A moment bootstrap for the attractive Hubbard model on a chain with four-rings and six sites per cell at n = 1

Spin-½ electrons move on an infinite one-dimensional lattice with sites A, B, C, D, E and F in each cell. Each cell's bonds, with the far end's cell offset in brackets, are of four types:
  α: A–B, D–F
  β: A–E, B–C, C–D, E–F
  γ: C–E
  δ: C–E(1)
Coordination numbers are 2 for A, B, D and F, and 4 for C and E.

  H = −Σ_bonds t T_ij + Σ_sites (U/2) q_i²,

with T_ij = Σ_σ (c†_iσ c_jσ + h.c.) and q_i = n_i − 1. Here t = 1 and U = −4. There is n = 1 electron per site, and e is the ground-state energy per site. Which families of operators raise the lower bound on e most?

Bounds on e are rounded outwards (lower ones down, upper ones up). Gaps and percentages come from the rounded bounds.

For any operators O_a, the matrix ⟨O_a† O_b⟩ is positive semidefinite. The expectation values (moments) of a ground state averaged over the symmetries of H, particle–hole included, obey this. So the least energy of all symmetric moments that do, and that have the given density, is a lower bound, which a sum of squares certifies. Sites are named by position, so B1 is site B of cell 1. The equations of motion
  [c↑(A0), H] = −4(n↓(A0) − ½) c↑(A0) − [c↑(B0) + c↑(E0)],
  [c↑(C0), H] = −[c↑(B0) + c↑(D0) + c↑(E0) + c↑(E1)] − 4(n↓(C0) − ½) c↑(C0)
suggest which O to try.

Positive density matrices on single bonds, kept throughout, give e ≥ −3.8481. At that optimum the amplitudes g = ⟨c†_i↑ c_j↑⟩ around site C have Σg² = 4 × 0.4682² ≈ 0.877, above Pauli's limit ⟨n↑⟩(1 − ⟨n↑⟩) = 0.500 × 0.500 ≈ 0.250. Operators are taken from windows: those of radius 0 to 5, counted in bonds, around the site A0 hold 1, 3, 6, 11, 17 and 23 sites. Taking as O every c_i and c†_i in the largest window gives −3.1820. That optimum has Σg² = 2 × 0.2761² + 0.1143² + 0.2514² ≈ 0.229. The site is empty, spin up, spin down or doubly occupied with probabilities 0.4584, 0.0416, 0.0416 and 0.4584, for which Cauchy–Schwarz allows 0.0416(√0.4584 + √0.4584)² ≈ 0.076, so no state has these moments. Adding b_iσ = (2n_i,−σ − 1)c_iσ gives −2.7749. With windows of radius 0, 1, 2, 3 and 5 this bound is −3.8481, −3.3784, −2.7995, −2.7826 and −2.7749.

Upper bounds come from trial states. Uncorrelated sites, filled at random so as to minimize just the on-site terms, have energy −2. A Hartree–Fock state (densities that differ by up to 1.60 on equivalent sites) gives e ≤ −2.5692. Matrix-product states of bond dimension 16, 40 and 100 give e ≤ −2.6293, −2.6509 and −2.6540. A gap is the distance from a lower bound to −2.6540, relative to the energy −2 + 2.6540 = 0.6540 gained over the uncorrelated sites.

Each round now tries every remaining family and keeps the best. One-site operators fill the window of radius 3, and the others that of radius 2, which has 6 bonds. Here a pair i, j is a bond; a triple i, j, k is any three connected sites; l is two bonds from i; S is the spin. Adjoints and all spin components are included. The 4-site ρ is the density matrix of the sites A0 B0 C0 E0 and B0 C0 D0 E1. A ground state also has ⟨[H, O]⟩ = 0, which is tried for number-conserving O of low degree whose equation needs no new moments. Trials above a size limit were skipped. Each entry is the rise of the rounded lower bound, in percent of the distance 0.1209 from −2.7749 to the upper bound, and 0 stands for anything under 0.05.
family | new moments at first | round 1 | round 2 | round 3 | round 4 | round 5
{n_i, n_i², S_i, c†_i c_j} | 111 | 0 | 8.3 | 0.2 | 0.1 | not tried
{c_i c_i, c_i c_j} | 38 | 0 | 0.4 | 0.2 | 0 | not tried
q_i c_j | 124 | 13.2 | 14.1 | 6.0 | 4.1 | kept
S_i c_j | 135 | 16.4 | 18.0 | kept | kept | kept
c†_i c_j c_j | 120 | 8.8 | 16.0 | 8.7 | not tried | not tried
S_i S_j | 24 | 0 | 0 | 0 | 0 | not tried
S_i b_j | 135 | 17.0 | 10.4 | 6.9 | not tried | not tried
q_i b_j | 124 | 11.1 | 9.5 | 4.1 | not tried | not tried
c†_i c_j c_k | 724 | 8.3 | 16.7 | 18.2 | kept | kept
c_i c_j c_k | 105 | 0 | 0 | 0 | 0.4 | 0.1
S_i c_l | 177 | 10.8 | 5.7 | 4.4 | not tried | not tried
4-site ρ | 516 | 27.0 | kept | kept | kept | kept
⟨[H, O]⟩ = 0 | 0 | 0 | 12.7 | 4.1 | 2.6 | 2.4
Once 4-site ρ is in, the gain from ⟨[H, O]⟩ = 0 grows from 0% to 12.7%. Once 4-site ρ is in, the gain from c†_i c_j c_k grows from 8.3% to 16.7%. Most of what ⟨[H, O]⟩ = 0 offered in round 2 is also supplied by S_i c_j. Most of what {n_i, n_i², S_i, c†_i c_j} offered in round 2 is also supplied by S_i c_j.

In the ladder each row adds to those above it. The last columns are some uncertified means at one optimum. Sums and limits use their unrounded values.
added | moments | largest matrix | seconds for this solve alone | lower bound | gap | q_i² on A, B, D and F | T_ij on α | T_ij on β | T_ij on γ | T_ij on δ | Σg² | its Cauchy–Schwarz limit
bonds only | 26 | 4 | <0.1 | −3.8481 | 183% | 0.675 | 1.873 | 1.873 | 1.873 | 1.873 | 0.877 | 0.219
c_i | 49 | 23 | <0.1 | −3.1820 | 81% | 0.917 | 1.104 | 1.104 | 0.457 | 1.006 | 0.229 | 0.076
b_i | 109 | 46 | <0.1 | −2.7749 | 18% | 0.841 | 1.044 | 0.842 | 0.485 | 0.820 | 0.145 | 0.166
4-site ρ | 625 | 46 | 0.5 | −2.7423 | 14% | 0.821 | 1.001 | 0.818 | 0.629 | 0.849 | 0.153 | 0.169
S_i c_j | 733 | 58 | 0.6 | −2.7205 | 10% | 0.815 | 1.023 | 0.821 | 0.493 | 0.918 | 0.152 | 0.179
c†_i c_j c_k | 1448 | 112 | 2 | −2.6985 | 6.8% | 0.819 | 1.006 | 0.800 | 0.447 | 0.939 | 0.148 | 0.182
q_i c_j | 1592 | 124 | 3 | −2.6935 | 6.0% | 0.816 | 1.003 | 0.811 | 0.422 | 0.933 | 0.148 | 0.184
⟨[H, O]⟩ = 0 | 1592 | 124 | 3 | −2.6906 | 5.6% | 0.814 | 1.021 | 0.820 | 0.371 | 0.921 | 0.146 | 0.185
A spin with four neighbours has Σ_j S_i·S_j ≥ −1.5. In the row 'c_i', site C holds a spin with probability 0.083, which allows −0.125, yet the sum is −0.207. The later rows respect this to 0.01 at that site.

From the bound −2.6906 after round 5, leaving out c†_i c_j c_k costs 0.0183; c_i costs 0.0162; S_i c_j costs 0.0136; b_i costs 0.0095; 4-site ρ costs 0.0054; q_i c_j costs 0.0047; ⟨[H, O]⟩ = 0 costs 0.0029.

The gap 0.0366 of the best bound splits among the terms of H by the difference of their uncertified means:
term | coefficient per site | mean in the bound | in the best trial state | part of the gap
q_i² on A, B, D and F | −4/3 | 0.81408 | 0.81004 | 0.0054
q_i² on C and E | −2/3 | 0.75406 | 0.75590 | −0.0012
T_ij on α bonds | −1/3 | 1.02078 | 0.97180 | 0.0163
T_ij on β bonds | −2/3 | 0.82033 | 0.84283 | −0.0150
T_ij on γ bonds | −1/6 | 0.37061 | 0.36985 | 0.0001
T_ij on δ bonds | −1/6 | 0.92119 | 0.73548 | 0.0310

Result: −2.6906 ≤ e ≤ −2.6540, a gap of 5.6%. The best mean-field energy found, −2.5692, is too high by 0.0848 to 0.1214.